Ising model on the triangles-in-kagome lattice, with J₁, J₁′, J₂, Y and h

The infinite triangles-in-kagome lattice has sites (2,0), (0,2), (2,2) of type A and (−1,−1), (2,−1), (1,1), (2,1), (−1,2), (1,2) of type B, repeated with periods (4,0) and (0,4), with metric R² = x² + xy + y². Each site has a spin σ = ±1, and H = Σ J σᵢσⱼ + Σ Y σᵢσⱼσₖσₗ − Σ h σᵢ, counting each pair once, with couplings labelled by symmetry class. Y acts on every image of the rhombus (2,0), (1,1), (2,1), (1,2) (2/3 per site).

class | R² | example | pairs per site
1 | 1 | (2,0) to (1,1), A–B | 4/3
1′ | 1 | (1,1) to (2,1), B–B | 2/3
2 | 3 | (2,0) to (1,2), A–B | 2/3

Bound the ground-state energy per site, E₀, for (J₁, J₁′, J₂, Y, h) = (3, 3, 1, −1, 8), (10, 10, −3, 5, 37) and (4, 4, −4, 2, 1).

With spatial averages M = ⟨σ⟩, C = ⟨σᵢσⱼ⟩ and U = ⟨σᵢσⱼσₖσₗ⟩, the energy per site is E = (4/3)J₁C₁ + (2/3)J₁′C₁′ + (2/3)J₂C₂ + (2/3)YU − (1/3)hM_A − (2/3)hM_B. An inequality that holds in every state of a small cluster can be averaged over all the cluster's symmetry images. That makes it a linear constraint on these moments in any configuration, periodic or not. Below, a, b, c, … are the values on a cluster's sites, in order, and brackets give the classes of their pairs. Each step adds a constraint that the last optimum violates, and minimizes E again. The steps were picked from a wider search, with the final certificate known.

For (3, 3, 1, −1, 8), E = −(8/3)M_A − (16/3)M_B + 4C₁ + 2C₁′ + (2/3)C₂ − (2/3)U. Term by term, E ≥ −46/3 at the moments (M_A, M_B, C₁, C₁′, C₂, U) = (1, 1, −1, −1, −1, 1).
On the pair a (2,0), b (1,1) [types AB; in class 1], L₁ = ⟨(1−a)(1−b)⟩ = 1 − M_A − M_B + C₁ ≥ 0. It was −2 at the last optimum; now linear programming gives E ≥ −10 at (−1, 1, −1, −1, −1, 1).
On (1,1), (2,1) [types BB; in class 1′], L₂ = ⟨(1−a)(1−b)⟩ = 1 − 2M_B + C₁′ ≥ 0. It was −2; now E ≥ −22/3 at (0, 0, −1, −1, −1, 1).
On the equilateral triangle a (2,0), b (1,1), c (2,1) [types ABB; ab, ac in class 1; bc in 1′], ⟨(a+b+c)²⟩ = 3 + 4C₁ + 2C₁′ ≥ 1, as the sum is odd, so L₃ = 1 + 2C₁ + C₁′ ≥ 0. It was −2; now E ≥ −6 at (1, 0, 0, −1, −1, 1).
On (2,0), (1,2) [types AB; in class 2], L₄ = ⟨(1−a)(1−b)⟩ = 1 − M_A − M_B + C₂ ≥ 0. It was −1, but (−1, 1, −1, 1, −1, 1) still reaches −6.
On the rhombus a (2,0), b (1,1), c (2,1), d (1,2) [types ABBB; ab, ac in 1; bc, bd, cd in 1′; ad in 2; abcd in U], ⟨(1−a)(1−b)(1−c)(1+d) + (1+a)(1+b)(1+c)(1−d)⟩ = 2 + 4C₁ − 2C₁′ − 2C₂ − 2U, so L₅ = 1 + 2C₁ − C₁′ − C₂ − U ≥ 0. It was −2; now E ≥ −50/9 at (1/3, 1/3, −1/3, −1/3, −1/3, 1).
On the rhombus a (2,0), b (1,1), c (2,1), d (1,2) [types ABBB; ab, ac in 1; bc, bd, cd in 1′; ad in 2], ⟨(a+b+c+d−1)²⟩ = 5 − 2M_A − 6M_B + 4C₁ + 6C₁′ + 2C₂ ≥ 1, so L₆ = 2 − M_A − 3M_B + 2C₁ + 3C₁′ + C₂ ≥ 0. It was −4/3; now E ≥ −14/3 at (1/2, 1/2, 0, 0, 0, 1).
The certificate is E + 14/3 = (4/3)L₁ + (2/3)L₂ + (2/3)L₄ + (2/3)L₅ + (2/3)L₆, in which no term is negative. From above, a search of periodic cells suggests σ = −1 on type A and σ = +1 on type B. Per cell 12 of 12, 0 of 6 and 6 of 6 pairs are antiparallel, and the moments are (−1, 1, −1, 1, −1, −1), so E₀ = −14/3.
Relative to the ordering energy (a uniformly random configuration’s energy minus this one’s), 14/3, the gap went 229%, 114%, 57%, 29%, 29%, 19%, 0, and dropping one constraint reopens it to 33% (L₁), 11% (L₂), 11% (L₄), 29% (L₅) or 19% (L₆).

For (10, 10, −3, 5, 37), E = −(37/3)M_A − (74/3)M_B + (40/3)C₁ + (20/3)C₁′ − 2C₂ + (10/3)U. With L₁ to L₆, E ≥ −73/3 at (1/3, 1/3, −1/3, −1/3, 1, −1).
On the rhombus a (2,0), b (1,1), c (2,1), d (1,2) [types ABBB], add these lines, whose means follow the arrows:
  −bc → −C₁′
  −ad → −C₂
  abcd → U
Over 2⁴ states the least sum is −1, so L₇ = 1 − C₁′ − C₂ + U ≥ 0. It was −2/3; now E ≥ −113/5 at (1, 1/5, 1/5, −3/5, 1, −3/5).
On (1,1), (2,1), (1,2) [types BBB; all pairs in class 1′], (a+b+c)² ≥ 1 gives L₈ = 1 + 3C₁′ ≥ 0. It was −4/5; now E ≥ −67/3 at (1, 1/3, 1/3, −1/3, 1/3, −1).
The certificate is E + 67/3 = (34/3)L₁ + (31/6)L₂ + L₆ + 3L₇ + (1/2)L₈ + (1/3)(1 + U). Take σ = −1 only where 2x + y ≡ 3 mod 4 (9-site cell). Per cell 4 of 12, 4 of 6 and 2 of 6 pairs are antiparallel, which matches the optimum, so E₀ = −67/3.
Relative to the ordering energy, 67/3, the gap went 9.0%, 1.2%, 0, and dropping one constraint reopens it to 36% (L₁), 30% (L₂), 3.0% (L₆), 9.0% (L₇) or 1.2% (L₈). For general couplings the multipliers are (2h − 4J₁)/3 on L₁, (3h − 8J₁)/6 on L₂, (4J₁ − h)/3 on L₆, (4J₁ − 2J₂ − h)/3 on L₇, (4J₁′ + h − 8J₁ − 4J₂)/18 on L₈ and (2J₂ + 2Y + h − 4J₁)/3 on (1 + U). Varying h alone, the proof holds for 36 ≤ h ≤ 40. Below 36 the structure is beaten by σ = −1 only where x − y ≡ 0 mod 4 (9-site cell), with moments (1/3, 1/3, −1/3, −1/3, 1, −1/3).

For (4, 4, −4, 2, 1), E = −(1/3)M_A − (2/3)M_B + (16/3)C₁ + (8/3)C₁′ − (8/3)C₂ + (4/3)U. With L₁ to L₈, E ≥ −55/9 at (1/3, 1/3, −1/3, −1/3, 1, −1/3).
The certificate is E + 55/9 = (1/3)L₁ + (1/6)L₂ + (5/2)L₃ + (4/3)L₇ + (4/9)L₈ + (4/3)(1 − C₂). Take σ = −1 only where x − y ≡ 0 mod 4 (9-site cell). Per cell 8 of 12, 4 of 6 and 0 of 6 pairs are antiparallel, which matches the optimum, so E₀ = −55/9.
Relative to the ordering energy, 55/9, dropping one constraint reopens the gap to 1.2% (L₁), 36% (L₃), 15% (L₇) or 11% (L₈). Dropping just L₂ costs nothing. As U = −1/3 + L₇ + (1/3)L₈ − (1 − C₂), any configuration within ε of E₀ has −1/3 − (3/4)ε ≤ U ≤ −1/3 + (3/4)ε.

The searches whose results were kept took 0.3 s.